Ground-state bootstrap of three coupled Kerr oscillators with two-photon driving

Bosonic modes a, b and c have, with no cut-off on the number of quanta,
  H = a†²a² + a†a − (a†² + a²) + b†²b² + b†b − (b†² + b²) + c†²c² + c†c − (c†² + c²) + 0.5(a†b + b†a) + 0.5(a†c + c†a).
Bound its lowest eigenvalue E₀ on both sides.

Bounds, including derived ones, are rounded outwards (lower ones down, upper ones up). Widths and growth factors come from the printed numbers.

Means are taken in a ground state, averaged over (a, b, c) → (−a, −b, −c), (b, c) → (c, b) and complex conjugation, so they are real. The equations of motion are
  [a, H] = 2a†a² − 2a† + a + 0.5b + 0.5c
  [b, H] = 2b†b² + 0.5a − 2b† + b
  [c, H] = 2c†c² + 0.5a − 2c† + c
Stationarity, ⟨[O, H]⟩ = 0, gives
  O = a²: 4⟨a†a³⟩ + 4⟨a²⟩ − 4⟨a†a⟩ + ⟨ab⟩ + ⟨ac⟩ − 2 = 0
  O = a†b: −2⟨a†b†a²⟩ + 2⟨b†²ab⟩ + 0.5⟨a†a⟩ − 0.5⟨b†b⟩ − 0.5⟨c†b⟩ = 0
  O = ab: 2⟨a†a²b⟩ + 2⟨b†ab²⟩ + 0.5⟨a²⟩ + 2⟨ab⟩ − 4⟨b†a⟩ + 0.5⟨b²⟩ + 0.5⟨bc⟩ = 0
  O = b²: 4⟨b†b³⟩ + ⟨ab⟩ + 4⟨b²⟩ − 4⟨b†b⟩ − 2 = 0
  O = c²: 4⟨c†c³⟩ + ⟨ac⟩ + 4⟨c²⟩ − 4⟨c†c⟩ − 2 = 0
No operator lowers the ground energy, so ⟨O†[H, O]⟩ ≥ 0:
  O = a: −2⟨a†²a²⟩ + 2⟨a²⟩ − ⟨a†a⟩ − 0.5⟨b†a⟩ − 0.5⟨c†a⟩ ≥ 0
  O = a†: 2⟨a†²a²⟩ − 2⟨a²⟩ + 5⟨a†a⟩ + 0.5⟨b†a⟩ + 0.5⟨c†a⟩ + 1 ≥ 0
  O = b: −2⟨b†²b²⟩ − 0.5⟨b†a⟩ + 2⟨b²⟩ − ⟨b†b⟩ ≥ 0
  O = b†: 2⟨b†²b²⟩ + 0.5⟨b†a⟩ − 2⟨b²⟩ + 5⟨b†b⟩ + 1 ≥ 0
  O = a†a: 4⟨a²⟩ − 0.5⟨b†a⟩ − 0.5⟨c†a⟩ ≥ 0
  O = a†b: 2⟨a†²b†a²b⟩ − 2⟨a†b†²ab²⟩ − 0.5⟨a†b†a²⟩ − 2⟨b†a²b⟩ + 2⟨a†ab²⟩ + 4⟨a†b†ab⟩ + 0.5⟨b†²ab⟩ + 0.5⟨b†c†ab⟩ − 2⟨b†²b²⟩ − 0.5⟨b†a⟩ + 2⟨b²⟩ ≥ 0

For a short certificate, H equals −2.32 + Σ v†Gv, where the positive pivots of G's Gaussian elimination show that it is a sum of squares:
  v = (c², b², a², 1), G = [1, 0, 0, −0.8; 0, 1, 0, −0.8; 0, 0, 1, −0.9257; −0.8, −0.8, −0.9257, 2.147], pivots ≈ 1.0, 1.0, 1.0, 0.010
    v†Gv = a†²a² + b†²b² + c†²c² − 0.9257(a†² + a²) − 0.8(b†² + b²) − 0.8(c†² + c²) + 2.147
  v = (c, b, a, c†, b†, a†), G = [0.9362, −0.021, 0.537, −0.2, 0, 0.0361; −0.021, 0.9362, 0.537, 0, −0.2, 0.0361; 0.537, 0.537, 0.9546, −0.0361, −0.0361, −0.0743; −0.2, 0, −0.0361, 0.0638, 0.021, −0.037; 0, −0.2, −0.0361, 0.021, 0.0638, −0.037; 0.0361, 0.0361, −0.0743, −0.037, −0.037, 0.0454], pivots ≈ 0.94, 0.94, 0.32, 7.0×10⁻⁴, 5.7×10⁻⁴, 5.4×10⁻⁴
    v†Gv = −0.0743(a†² + a²) + a†a + 0.5(a†b + b†a) + 0.5(a†c + c†a) − 0.2(b†² + b²) + b†b − 0.2(c†² + c²) + c†c + 0.173
So E₀ ≥ −2.32.

By themselves, squares O†O with O above degree 2 add nothing, since their leading terms can't cancel. They count in the rows that impose both ⟨O†O⟩ ≥ 0 and ⟨O†[H, O]⟩ ≥ 0. The table has the least and greatest ⟨H⟩ that the constraints allow, for all O up to a degree, from exactly checked semidefinite duals. The width between them is relative to 0.0732, the best upper bound's gain over the best coherent state, whose energy is about −2.1124.

constraints | free moments | lower | upper | width | seconds
squares only | 46 | −2.3073 | none | — | 0.1
both, degree 2 | 81 | −2.3073 | −1.3387 | 13 | 0.4
both, degree 3 | 272 | −2.1869 | −2.1321 | 0.75 | 11

A trial state with 18 oscillator states a mode gives E₀ ≤ −2.1856. With constraints left out at degree 3, each bound's distance from the opposite end of the best interval, [−2.1869, −2.1856], grows by the factor in brackets:

restriction | lower | upper
O above degree 2 only annihilates | −2.2479 (×48) | −1.8788 (×5.6)
O above degree 2 has at most one creation operator | −2.1982 (×9.7) | −2.0272 (×2.9)
no O above degree 2 mixes modes | −2.2131 (×21) | −1.8512 (×6.1)
⟨O†[H, O]⟩ ≥ 0 only to degree 2, stationarity kept | −2.1869 (×1.0) | −2.0467 (×2.6)
⟨O†O⟩ only to degree 2 | −2.2261 (×31) | −1.9330 (×4.6)

With ⟨H⟩ at most the trial state's energy, the constraints bound other means, beside uncertified values.

mean of | certified at degree 3 | an optimum with squares only
a†a | [0.811, 0.831] | 0.71
b†b | [0.624, 0.638] | 0.56
a†²a² | [0.821, 0.834] | 0.86
a†² + a² | [1.806, 1.822] | 1.85
a†b + b†a | [−1.426, −1.388] | −1.23
a†b† + ab | [−1.505, −1.477] | −1.49
a†b†ab | [0.577, 0.592] | 0.67

The best coherent state, rounded to a = 1, b = −0.9 and c = −0.9, gives E₀ ≤ −2.1078. The ratio ⟨a†²a²⟩/⟨a†a⟩² is in [1.188, 1.269], so the quanta are bunched. The variance of i(a† − a) is in [0.800, 0.856], below the vacuum's 1. The covariance of a†a and b†b is positive, in [0.046, 0.086].